Bose–Hubbard model on the four-dimensional hypercubic lattice at fixed chemical potential: moment bootstrap

Each site of the infinite four-dimensional hypercubic lattice holds any number of bosons, n = b†b. A site has 8 neighbours.
H = −Σ_⟨ij⟩ (b_i†b_j + h.c.) + 20 Σ n_i(n_i − 1) − 39 Σ n_i.
Bound e, the lowest energy per site over all particle numbers.

Bounds and proved ranges are rounded outwards (lower ends down, upper ends up). Gaps come from the rounded bounds.

For a first lower bound, dropping (b_i − b_j)†(b_i − b_j) ≥ 0 from every bond leaves 20n(n − 1) − 47n on each site. For n = 0, 1, 2, … this convex function starts 0, −47, −54, −21, 52, so e ≥ −54.

Trial states give the upper bounds −44.25 from a mean-field product with ⟨n⟩ = 1.56 and |⟨b⟩| = 0.97; −44.29 from a product of clusters of 4 sites.

The bootstrap works with the moments of a large periodic lattice's ground state, which stays a ground state when averaged over the space group, complex conjugation and the global phase. Let 1 be a neighbour of site 0, and average over the choices. Then
e = −39⟨n⟩ + 20⟨b†²b²⟩ − 8⟨b₀†b₁⟩.
Minimizing this under constraints that the ground state obeys gives a lower bound. For any operators O, the matrix ⟨O†O′⟩ is positive (positivity), and ⟨[H, O]⟩ = 0 (stationarity). As no O can lower the energy, the matrix G(O, O′) = ½⟨O†[H, O′] + O′†[H, O]⟩ is positive too (stability). For example,
G(b, b) = 39⟨n⟩ − 40⟨b†²b²⟩ + 8⟨b₀†b₁⟩
G(b†, b†) = −39 + 41⟨n⟩ + 40⟨b†²b²⟩ − 8⟨b₀†b₁⟩
G(n, n) = 8⟨b₀†b₁⟩
G(b², b²) = 38⟨b†²b²⟩ − 80⟨b†³b³⟩ + 16⟨b₀†²b₀b₁⟩
G(b†b², b†b²) = −⟨b†²b²⟩ − 81⟨b†³b³⟩ − 40⟨b†⁴b⁴⟩ + 16⟨b₀†²b₀b₁⟩ + 8⟨b₀†³b₀²b₁⟩
G(b†², b†²) = −76 + 328⟨n⟩ + 442⟨b†²b²⟩ + 80⟨b†³b³⟩ − 32⟨b₀†b₁⟩ − 16⟨b₀†²b₀b₁⟩
G(b, b†b²) = −⟨b†²b²⟩ − 40⟨b†³b³⟩ + 8⟨b₀†²b₀b₁⟩

The first rung is positivity for the operators 1, b₀², b₀³, and b, b† and n on site 0 and its 8 neighbours. Later rungs add stationarity and stability, which grow with the moments in use, and these groups of operators with their adjoints (not counting any that the first rung has):
hops (16 operators): b_i†b_j, n_j on bonds at site 0
cubics (82 operators): b_i, n_i b_i, n_i b_j, b_i†b_j² on the hops' bonds
pairs (33 operators): b_i², b_i b_j there
quartics (49 operators): b_i†²b_i², b_i†²b_i b_j, n_i n_j there
integers: ⟨O†(n₀ − m)(n₀ − m − 1)O′⟩ is positive, for m = 0…3 and O of degree 2 or less
Each dual certificate is checked in interval arithmetic. Its residual is controlled by a priori bounds ⟨b†ᵏbᵏ⟩ ≤ 2.2, 2.6, 2.0, 0.74, … for k = 1, 2, …, which follow from G(bᵏ, bᵏ) ≥ 0.

Each row keeps the earlier constraints. Where there was a choice, the first column shows the gap that each candidate would leave, and the best was taken. Gaps to −44.29 are relative to the size of the best trial state's hopping energy, which is 7.62.
gap if added | added | moments | largest matrix | e ≥ | gap | seconds (other candidates excluded)
– | first rung | 9 | 10 | −56.12 | 155% | 0.02
– | stationarity and stability | 15 | 10 | −56.12 | 155% | 0.02
hops 37%, cubics 61%, pairs 155%, quartics 76%, integers 127% | hops | 58 | 26 | −47.09 | 37% | 0.06
cubics 33%, pairs 36%, quartics 16%, integers 37%* | quartics | 138 | 75 | −45.52 | 16% | 0.2
cubics 16%, pairs 16%, integers 14% | integers | 138 | 75 | −45.35 | 14% | 0.3
cubics 13%, pairs 14% | cubics | 355 | 75 | −45.28 | 13% | 1
– | pairs | 355 | 75 | −45.27 | 13% | 1
The last rung has 25 stationarity equations. Its gap is 34% without stability, 33%* without quartics, 19% without hops, 16% without integers, 14% without cubics and still 13% without stationarity or without pairs. An asterisk means that the solver stalled short of the optimum, and the entry is the best that was certified with those constraints or some of them.

Some optimal moments of the first and last rungs follow. They are uncertified, and quantities at an optimum use their unrounded values. Extremizing a moment on the last rung, with the energy held below the best trial state's, proves a range for it. A dash marks a first-rung moment that isn't in e.
moment | first rung | last rung | proved range
⟨n⟩ | 1.68 | 1.60 | 1.38 to 1.78
⟨b†²b²⟩ | 1.13 | 1.27 | 0.80 to 1.64
⟨b₀†b₁⟩ | 1.68 | 1.05 | 0.81 to 1.14
⟨n₀n₁⟩ | – | 2.49 | 1.85 to 3.10
⟨b†³b³⟩ | – | 0.20 | 0.06 to 0.31
At the last optimum, G(b, b†b²)² ≤ G(b, b) G(b†b², b†b²) reads 0.732² ≤ 19.9 × 3.06. The density is strictly between 1 and 2, which excludes a Mott insulator of integer filling. In all, −45.27 ≤ e ≤ −44.29. Fitted to the last rung's moments, the operator A ≈ b₀ + 1.86n₀b₀ − 0.55 Σ_j b_j + 0.21n₀ Σ_j b_j − 0.14 Σ_j n_j b_j has ⟨A†A⟩ = 0.080 before rounding, against 1.6 for its first term alone, so its square is a nearly tight constraint.

With stationarity, stability, hops, quartics and integers added, at other chemical potentials:
coefficient of Σ n | e ≥ | trial state's e | ⟨n⟩
−19 | −20.02 | −19.38 | 0.91 to 1.16
−29 | −31.09 | −30.33 | 1.03 to 1.48
−49 | −62.86 | −61.43 | 1.61 to 2.11
−59 | −82.59 | −81.06 | 1.83 to 2.34